The ground-state spin of Fe₈ as a butterfly with four outer sites

All 8 sites are Fe³⁺ (s = 5/2). H = Σ J Sᵢ·Sⱼ over 13 bonds (model values, cm⁻¹):
J = 120 on 1–3, 1–4, 2–3, 2–4
J = 100 on 1–2
J = 35 on 3–5, 3–7, 4–6, 4–8
J = 15 on 1–5, 1–6, 2–7, 2–8
Without diagonalizing, which total spin from 0 to 20 has the least energy E(S)? M is the total Sᶻ.

Bounds are rounded outwards (lower ones down, upper ones up). Differences and the percentage come from the printed bounds.

Lieb–Mattis fails on the loop 1–2–3–1, with its 3 antiferromagnetic bonds. A best collinear state turns 3, 4 down and frustrates 1–2, 1–5, 1–6, 2–7, 2–8, for an energy −4875 + 2×1000 = −2875 and |M| = 10.

S(A) sums the spins on the sites A, and a ⊗ b → c gives the sizes of two spins and of their sum. In a coupled state Sᵢ acts as gᵢS(A) (projection theorem), with g = 1 at first. Joining A to B adds the energy K times the product S(A)·S(B), where K = Σ J gᵢgⱼ over the bonds between them:
  Align S(2,7,8) to 15/2: g = 1/3, inner bonds 2×15×6.25 = 187.5.
  Align S(3,4) to 5: g = 1/2.
  Align S(5,6) to 5: g = 1/2.
  S₁ with S(3,4), 5/2 ⊗ 5 → 5/2: product (8.75 − 8.75 − 30)/2 = −15, K = 2×120×(1/2) = 120, energy −1800; g scales by (8.75 − 15)/8.75 = −5/7 and 12/7.
  S(1,3,4) with S(2,7,8), 5/2 ⊗ 15/2 → 5: product (30 − 8.75 − 63.75)/2 = −21.25, K = 100×(−5/7)×(1/3) + 2×120×(1/3)×(6/7) + 2×35×(1/3)×(6/7) = 1360/21, energy −28900/21; g scales by (8.75 − 21.25)/30 = −5/12 and 17/12.
  S(1,2,3,4,7,8) with S(5,6), 5 ⊗ 5 → 10: product (110 − 30 − 30)/2 = 25, K = 2×15×(25/84)×(1/2) + 2×35×(−5/14)×(1/2) = −225/28, energy −5625/28.
So min E ≤ 187.5 − 1800 − 28900/21 − 5625/28 = −38275/12, with S = 10. A matrix-product state certifies E(10) ≤ −3341.6. Any sector with a lower bound above that is out.

Split H − 435M into solvable pieces, whose minima add up to a lower bound. M′ is a piece's own M:
  20 S₃·S(5,7) − 110M′ is least at 5/2 ⊗ 5 → 9/2: 20×(−7) − 110×(9/2) = −635; likewise S₄·S(6,8)
  25 S(1,2,3)² − 110M′ is least at spin 3/2: 25×3.75 − 110×(3/2) = −71.25; likewise S(1,2,4)²
  7.5 S(1,3,5)² − 52.5M′ is least at spin 5/2: 7.5×8.75 − 52.5×(5/2) = −65.625; likewise S(1,4,6)², S(2,3,7)² and S(2,4,8)²
  55 S(1,2)·S(3,4) − 110M′ is least at 5 ⊗ 5 → 1: 55×(−29) − 110×1 = −1705
Bonds in several pieces get their full J: 2×50 = 100 on 1–2; 55 + 50 + 15 = 120 on 1–3; 20 + 15 = 35 on 3–5 (and bonds equivalent by symmetry). The pieces' fields total 3×110 + 2×52.5 = 435 on 1, 2, 3, 4; 110 + 52.5 = 162.5 on 5, 6, 7, 8. The field missing on single spins costs at most 4×272.5×(5/2) = 2725. Subtract the squares' s(s+1) terms, 2100. The sum is −2×635 − 2×71.25 − 4×65.625 − 1705 − 2725 − 2100 = −8205, so at M = S, E(S) ≥ −8205 + 435S. That reaches −3341.6 at S ≈ 11.18, and excludes S ≥ 12.

A moment bound minimizes ⟨H⟩ requiring only ⟨O†O⟩ ≥ 0 for spin polynomials O of a given degree (at degree 3, scalars and vectors on connected sites), and that S² acts as S(S+1) in the moments used. Optimality adds two facts about a sector's lowest state: ⟨[H, Sᵢ·Sⱼ×Sₖ]⟩ = 0, and ⟨[O, [H, O]]⟩ ≥ 0 for O = Σ c Sᵢ·Sⱼ. Certified bounds on E(S) (costs are for S = 10), with a dash where one wasn't run:
S | multiplets | degree 1 (10 moments, <0.1 s) ≥ | degree 2 (128, 0.2 s) ≥ | + optimality (128, 0.5 s) ≥ | + degree 3 (645, 2 s) ≥ | trial ≤
0 | 2666 | −3527.4 | −3124.1 | – | – | –
1 | 7700 | −3611.6 | −3148.0 | – | – | –
2 | 11,900 | −3670.9 | −3174.9 | – | – | –
3 | 14,875 | −3727.0 | −3203.3 | – | – | –
4 | 16,429 | −3781.0 | −3232.2 | – | – | –
5 | 16,576 | −3833.1 | −3261.0 | – | – | –
6 | 15,520 | −3882.2 | −3289.3 | – | – | –
7 | 13,600 | −3927.1 | −3316.0 | – | – | –
8 | 11,200 | −3966.9 | −3339.0 | – | – | −3317.6
9 | 8680 | −3999.9 | −3354.2 | −3352.4 | −3338.3 | −3337.3
10 | 6328 | −4023.1 | −3347.6 | −3346.2 | −3341.9 | −3341.6
11 | 4333 | −4029.5 | −2971.1 | −2969.6 | −2958.7 | −2957.9
The spins not listed are already excluded.

Degree 1 removes none; degree 2 removes S = 0 to 8 and 11; optimality removes none; degree 3 removes S = 9. E(10) is enclosed to 0.3 cm⁻¹ (0.0090% of 3341.6). So the ground state has S = 10, as the collinear state suggests. The lowest level of another spin lies between −3339 + 3341.6 = 2.6 and −3337.3 + 3341.9 = 4.6 cm⁻¹ higher.

Uncertified mean ⟨Sᶻᵢ⟩ at M = S = 10 in the last relaxation (trial state in brackets): 2.04 (2.05) on {1,2}, −2.00 (−2.00) on {3,4}, 2.48 (2.48) on {5,6,7,8}. Over all sites they add up to M, apart from rounding.